The Neumann gap of a polyomino of 23 squares

· · · A B · · ·
· · · C · · · ·
· · D E F · · ·
G · · H I J K L
M · N O · P · Q
R S T · · · · ·
· · U V · · · ·
· · W · · · · ·

With ∂ψ/∂n = 0 on the boundary of these 23 unit squares, the continuum −∇² has λ₁ = 0. Bound λ₂. Does the Payne–Weinberger bound for convex regions survive?

Bounds are rounded outwards (lower ones down, upper ones up). Widths and ratios come from the printed bounds.

Let m be the mean of ψ on a square. Over adjacent pairs, Σ(m − m′)² ≤ ∫|∇ψ|², and the variance within the squares is at most ∫|∇ψ|²/π². Adding the variances between and within them gives 1/λ₂ ≤ 1/a + 1/π², where a is the gap of the squares' graph Laplacian.

Dropping FI leaves a tree. Join every pair of squares by its path. By Cauchy–Schwarz, 23/a is at most the largest total length of the paths through one link.

link | smaller side | sizes | each side's summed distances to it | total length
HO | GMNORSTUVW | 10, 13 | 32, 32 | 10×13 + 13×32 + 10×32 = 866
NO | GMNRSTUVW | 9, 14 | 23, 45 | 9×14 + 14×23 + 9×45 = 853
NT | GMRSTUVW | 8, 15 | 15, 59 | 8×15 + 15×15 + 8×59 = 817
HI | IJKLPQ | 6, 17 | 12, 56 | 6×17 + 17×12 + 6×56 = 642
EH | ABCDEF | 6, 17 | 8, 60 | 6×17 + 17×8 + 6×60 = 598
IJ | JKLPQ | 5, 18 | 7, 73 | 5×18 + 18×7 + 5×73 = 581
ST | GMRS | 4, 19 | 6, 79 | 4×19 + 19×6 + 4×79 = 506
RS | GMR | 3, 20 | 3, 98 | 3×20 + 20×3 + 3×98 = 414
JK | KLQ | 3, 20 | 3, 92 | 3×20 + 20×3 + 3×92 = 396
CE | ABC | 3, 20 | 3, 79 | 3×20 + 20×3 + 3×79 = 357
TU | UVW | 3, 20 | 2, 84 | 3×20 + 20×2 + 3×84 = 352
MR | GM | 2, 21 | 1, 118 | 2×21 + 21×1 + 2×118 = 299
KL | LQ | 2, 21 | 1, 112 | 2×21 + 21×1 + 2×112 = 287
AC | AB | 2, 21 | 1, 99 | 2×21 + 21×1 + 2×99 = 261
GM | G | 1, 22 | 0, 139 | 22 + 139 = 161
LQ | Q | 1, 22 | 0, 133 | 22 + 133 = 155
AB | B | 1, 22 | 0, 120 | 22 + 120 = 142
UV | V | 1, 22 | 0, 105 | 22 + 105 = 127
UW | W | 1, 22 | 0, 105 | 22 + 105 = 127
JP | P | 1, 22 | 0, 97 | 22 + 97 = 119
DE | D | 1, 22 | 0, 84 | 22 + 84 = 106
EF | F | 1, 22 | 0, 84 | 22 + 84 = 106

So a ≥ 23/866 and λ₂ ≥ 0.0264. The full Laplacian has the diagonal (2, 1, 2, 1, 4, 2, 1, 3, 3, 3, 2, 2, 2, 2, 2, 1, 1, 2, 2, 3, 3, 1, 1). With 0.0437 taken off it, the pivots are 1.96, 0.445, 0.858, 0.956, 1.75, 1.38, 0.956, 2.15, 1.30, 2.19, 1.50, 1.29, 0.911, 1.96, 0.474, 0.046, −2.10, 0.858, 0.791, 1.16, 2.09, 0.479, 0.0016. Only Q's is negative, so a > 0.0437 and λ₂ ≥ 0.0435. From above, try a bilinear ψ with these corner values:

  ·   ·   · −12 −12 −12   ·   ·   ·
  ·   ·   · −11 −11 −12   ·   ·   ·
  ·   ·  −8  −9  −9  −9   ·   ·   ·
 23  23  −9  −7  −7 −10 −15 −17 −18
 22  22   7   2  −3 −11 −14 −18 −19
 21  19  12   7   2 −13 −13 −19 −19
 20  18  15  15  17   ·   ·   ·   ·
  ·   ·  17  17  16   ·   ·   ·   ·
  ·   ·  17  17   ·   ·   ·   ·   ·

Summed from A to W, ∫|∇ψ|² = (6 + 4 + 24 + 12 + 24 + 24 + 6 + 316 + 220 + 100 + 58 + 12 + 34 + 300 + 300 + 24 + 4 + 30 + 172 + 244 + 24 + 12 + 0)/6 = 325, ∫ψ² = (4764 + 4972 + 3612 + 2454 + 2316 + 2766 + 18228 + 658 + 2266 + 5674 + 9244 + 11670 + 15892 + 1914 + 294 + 5862 + 12658 + 13704 + 9298 + 5518 + 9228 + 9510 + 10404)/36 = 27151/6 and ∫ψ = 7/4. Without its mean, ψ gives λ₂ ≤ 0.0719. On triangles of diameter h, Crouzeix–Raviart elements with Liu's correction, and conforming linear ones, give these lower and upper bounds:

h | edges | lower | upper | width/upper | time
1 | 161 | 0.0518 | 0.0731 | 29% | 10 ms
1/2 | 598 | 0.0568 | 0.0655 | 13% | 30 ms
1/4 | 2300 | 0.0591 | 0.0626 | 5.6% | 60 ms
1/8 | 9016 | 0.0601 | 0.0615 | 2.3% | 0.5 s (also bounding λ₃ to λ₆)

The farthest corners are 3 apart across and 8 in height. For a convex region, Payne and Weinberger would give λ₂ ≥ π²/73 = 0.135. Here that is false: it is 2.20 times the upper bound 0.0615, and the bilinear trial state already refutes it.